Weighted Anderson clusters for the spin-(1, ½, ½, ½) Heisenberg checkerboard ladder

Each cell n ∈ ℤ has spins aₙ, bₙ, cₙ and dₙ of lengths 1, ½, ½ and ½ (ħ = 1), and

H = Σₙ [aₙ·cₙ + bₙ·dₙ + cₙ·aₙ₊₁ + dₙ·bₙ₊₁ + aₙ·bₙ + cₙ·dₙ + 2 (aₙ·dₙ + bₙ·cₙ)].

Bound the ground-state energy per cell, e, by sharing each coupling among its copies in a finite cluster, equally and then optimally.

Gaps come from the printed, rounded bounds.

If the translates of K add up to H, then e is at least K's lowest level. All bounds are verified and rounded outwards. On the consecutive sites a₁, b₁, c₁, d₁, a₂, b₂ (written a₁…b₂), equal shares give

K = a₁·c₁ + b₁·d₁ + c₁·a₂ + d₁·b₂ + (1/2) (a₁·b₁ + a₂·b₂) + c₁·d₁ + 2 (a₁·d₁ + b₁·c₁).

The sectors of K begin at −4.286 for total spin 0 (6 multiplets), −4.381 for 1 (13), −3.873 for 2 (11), −0.628 for 3 (5) and 3.75 for 4 (1). So e ≥ −4.381.

The lowest multiplet has ⟨a₁·b₁⟩ = 0.25 and ⟨a₂·b₂⟩ = −0.95. To first order, moving part of a positive coupling to a copy with a higher mean raises the level. Optimizing and rounding gives

K = a₁·c₁ + b₁·d₁ + c₁·a₂ + d₁·b₂ + a₁·b₁ + c₁·d₁ + 2 a₁·d₁ + 2 b₁·c₁.

The sectors of K begin at −4.1001 for total spin 0, −4.082 for 1, −3.931 for 2, −0.659 for 3 and 3.75 for 4. So e ≥ −4.101. This cluster's −4.096 in the table below uses the shares before rounding.

Matrix-product states of bond dimension χ give e ≤ −3.112 (χ = 2), −3.872 (χ = 4), −3.912 (χ = 8), −3.925 (χ = 16), −3.927 (χ = 32) and −3.928 (χ = 48). For 10 of the 23 clusters tried, picked by their results, the table has the lower bound with equal shares, that level's total spin, and the bound with optimized shares. A gap is the distance to −3.928 as a fraction of |e| ≈ 3.928.

cluster | spins | states | equal shares | total spin | gap | optimized | gap | time
a₁…b₂ | 6 | 144 | −4.381 | 1 | 12% | −4.096 | 4.3% | 0.02 s
b₁…d₂ | 7 | 192 | −4.701 | 0 | 20% | −4.310 | 9.7% | 0.03 s
a₁…c₂ | 7 | 288 | −4.192 | ½ | 6.7% | −4.081 | 3.9% | 0.03 s
c₁…a₃ | 7 | 288 | −4.485 | ½ | 14% | −4.296 | 9.4% | 0.03 s
d₁…b₃ | 7 | 288 | −4.548 | ½ | 16% | −4.089 | 4.1% | 0.02 s
c₁…b₃ | 8 | 576 | −4.806 | 0 | 22% | −4.074 | 3.7% | 0.07 s
a₁…a₃ | 9 | 1728 | −4.061 | 1 | 3.4% | −4.003 | 1.9% | 0.2 s
a₁…b₃ | 10 | 3456 | −4.199 | 3/2 | 6.9% | −3.984 | 1.4% | 0.3 s
a₁…c₃ | 11 | 6912 | −4.076 | 1 | 3.8% | −3.983 | 1.4% | 0.7 s
a₁…d₃ | 12 | 13824 | −4.109 | ½ | 4.6% | −3.975 | 1.2% | 1 s

So −3.975 ≤ e ≤ −3.928. The lower bound comes from the row a₁…d₃, by a separate certificate that is not printed. The cluster b₁…d₂, which cuts a₁·c₁, d₀·b₁, a₁·b₁, a₁·d₁ on the left and c₂·a₃, d₂·b₃ on the right, leaves an optimized gap of 0.382, which is 2.5 times the 0.153 of a₁…c₂, which cuts c₀·a₁, d₀·b₁ on the left and b₂·d₂, c₂·a₃, c₂·d₂, a₂·d₂ on the right. On a₁…a₃ optimizing gains 0.058. With the rest kept equal, reweighting aₙ·cₙ, bₙ·dₙ, cₙ·aₙ₊₁, aₙ·bₙ and cₙ·dₙ alone recovers 58% of the unrounded gain; aₙ·dₙ and bₙ·cₙ alone, 71% (separate gains need not add up).

On a₁…d₃, the rounded shares below, listed from left to right, prove e ≥ −3.976. This cluster's −3.975 in the table above uses the shares before rounding. At the optimum, some state of the lowest level gives all copies of a term one mean. The means are uncertified.

term | copies' means at equal shares | new shares | common mean at the optimum | trial state
aₙ·cₙ | 0.25, 0.04, 0.003 | 0.24, 0.62, 0.14 | 0.210 | 0.190
bₙ·dₙ | 0.21, 0.11, 0.01 | 0.2, 0.65, 0.15 | 0.141 | 0.132
cₙ·aₙ₊₁ | −0.81, −0.83 | 0.46, 0.54 | −0.672 | −0.640
dₙ·bₙ₊₁ | −0.28, −0.18 | 0.61, 0.39 | −0.183 | −0.152
aₙ·bₙ | −0.74, −0.37, −0.02 | 0.16, 0.7, 0.14 | −0.464 | −0.428
cₙ·dₙ | −0.10, −0.02, −0.0003 | 0.26, 0.6, 0.14 | −0.077 | −0.070
aₙ·dₙ | −0.92, −0.95, −0.99 | 0.76, 1.06, 0.18 | −0.963 | −0.969
bₙ·cₙ | −0.36, −0.34, −0.71 | 0.58, 1.31, 0.11 | −0.502 | −0.511

Periodic rings have the uncertified energies per cell −4.0719 for 2 cells (below [−3.975, −3.928]) and −3.8496 for 3 (above).

With coupling J on aₙ·dₙ and bₙ·cₙ, the cluster a₁…b₂ has these rounded best shares. The upper bounds use χ ≤ 16.

J | equal-share bound | shares of aₙ·bₙ | e ≥ | e ≤
0.5 | −3.006 | 0.52, 0.48 | −3.006 | −2.786
1 | −2.929 | 0.55, 0.45 | −2.889 | −2.716
3 | −6.011 | 1, 0 | −5.631 | −5.499
4 | −7.697 | 1, 0 | −7.288 | −7.171